Building the Kantorovich potential of four electrons on 11 sites of a face-centred cubic lattice

A finite lattice model has four electrons, at most one per site. With coordinates in units of 1/√2, the sites are A (0,0,0), B (2,0,0), C (1,1,0), D (3,1,0), E (2,2,0), F (1,0,1), G (0,1,1), H (2,1,1), J (1,2,1), K (0,0,2), L (1,1,2). The Coulomb pair energy 36/r is rounded to w = 36, 25, 21, 18, 16, 15, 14 at squared distances r² = 1, 2, 3, 4, 5, 6, 7. The mean occupations are ρ = A 0.5, B 0.3, C 0.15, D 0.6, E 0.45, F 0.15, G 0.35, H 0.35, J 0.4, K 0.15, L 0.6. A plan is a mixture of configurations (lists of occupied sites) with these means, and V is the least mean repulsion of any plan. No quantum state with these occupations has less.

The pair energies are
   B  C  D  E  F  G  H  J  K  L
A 25 36 16 18 36 36 21 21 25 21
B    36 36 25 36 21 36 21 18 21
C       25 36 36 36 36 36 21 25
D          36 21 16 36 21 14 18
E             21 21 36 36 15 21
F                36 36 25 36 36
G                   25 36 36 36
H                      36 21 36
J                         21 36
K                            36

Given any potential u on the sites, call a configuration's repulsion minus its sum of u its net energy. If c is the lowest of the 330 net energies, averaging gives V ≥ c + Σ u_i ρ_i. Start from u = 0. The lowest configuration is ADJK, so V ≥ c = 16 + 21 + 25 + 21 + 14 + 21 = 118.

If every lowest configuration has at most k electrons in a set S, but ρ(S) > k, raising u on S by δ gains δ(ρ(S) − k), until a fuller configuration ties. Each step scans many sets for an S with a large gain. It lists the configurations that are lowest, then one that ties with them soonest and its present net energy.
1. S = FGHL has ρ = 1.45 but gets none from ADJK. ADEL has 1 there, at 130, so δ = 12. Now u = (0, 0, 0, 0, 0, 12, 12, 12, 0, 0, 12), c = 118, V ≥ 135.4.
2. S = BCDEHJ has ρ = 2.25 but gets at most 2 from ADEL, ADJK, ADKL. BDJK has 3 there, at 131, so δ = 13. Now u = (0, 13, 13, 13, 13, 12, 12, 25, 13, 0, 12), c = 92, V ≥ 138.65.
3. S = CFGH has ρ = 1 but gets none from ADEL, ADJK, BDJK. ADHK has 1 there, at 133 − 13 − 25 = 95, so δ = 3. Now u = (0, 13, 16, 13, 13, 15, 15, 28, 13, 0, 12), c = 92, V ≥ 141.65.
4. S = CFHJL has ρ = 1.65 but gets 1 from ADEL, ADHK, ADJK, BDJK, BEGL, DGHK. ADHL has 2 there, at 148 − 13 − 28 − 12 = 95, so δ = 3. Now u = (0, 13, 19, 13, 13, 18, 15, 31, 16, 0, 15), c = 89, V ≥ 143.6.
5. S = ACEFGHJ has ρ = 2.35 but gets at most 2 from ADEL, ADHK, ADHL, ADJK, ADJL, BDJK, BEGL, DGHK, DHJK. ADGH has 3 there, at 150 − 13 − 15 − 31 = 91, so δ = 2. Now u = (2, 13, 21, 13, 15, 20, 17, 33, 18, 0, 15), c = 85, V ≥ 144.3.
6. S = CF has ρ = 0.3 but gets none from ADEL, ADGH, ADHJ, ADHK, ADHL, ADJK, ADJL, BEGL, DGHK, DHJK. CDHK has 1 there, at 153 − 21 − 13 − 33 = 86, so δ = 1. Now u = (2, 13, 22, 13, 15, 21, 17, 33, 18, 0, 15), c = 85, V ≥ 144.6.
7. S = CEFHJL has ρ = 2.1 but gets at most 2 from ADEL, ADGH, ADHJ, ADHK, ADHL, ADJK, ADJL, BEGL, CDHK, CDJK, DEFG, DGHK, DHJK. AEHL has 3 there, at 153 − 2 − 15 − 33 − 15 = 88, so δ = 3. Now u = (2, 13, 25, 13, 18, 24, 17, 36, 21, 0, 18), c = 79, V ≥ 144.9.
8. S = ABCF has ρ = 1.1 but gets at most 1 from ADEL, ADHJ, ADHL, ADJL, AEHL, BEGL, CDHK, CDJK, DEFG, DHJK. ABEL has 2 there, at 131 − 2 − 13 − 18 − 18 = 80, so δ = 1. Now u = (3, 14, 26, 13, 18, 25, 17, 36, 21, 0, 18), c = 78, V ≥ 145.

The lowest configurations can now be mixed into ρ, and such a plan attains the bound:
probability | configuration | repulsion | sum of u
0.3 | BEGL | 25 + 21 + 21 + 21 + 21 + 36 = 145 | 67
0.2 | ADJL | 16 + 21 + 21 + 21 + 18 + 36 = 133 | 55
0.15 | CDHK | 25 + 36 + 21 + 36 + 14 + 21 = 153 | 75
0.1 | ADFJ | 16 + 36 + 21 + 21 + 21 + 25 = 140 | 62
0.1 | ADHJ | 16 + 21 + 21 + 36 + 21 + 36 = 151 | 73
0.1 | AEHL | 18 + 21 + 21 + 36 + 21 + 36 = 153 | 75
0.05 | DEFG | 36 + 21 + 16 + 21 + 21 + 36 = 151 | 73
Hence V = 0.3·145 + 0.2·133 + 0.15·153 + 0.1·140 + 0.1·151 + 0.1·153 + 0.05·151 = 145, which is 48.29 below the mean field, Σ_{i<j} w_ij ρ_i ρ_j ≈ 193.29. Relative to that 48.29, the gap was 56% initially, 13% after step 2, 2.9% after step 4, 0.83% after step 6 and 0.21% after step 7.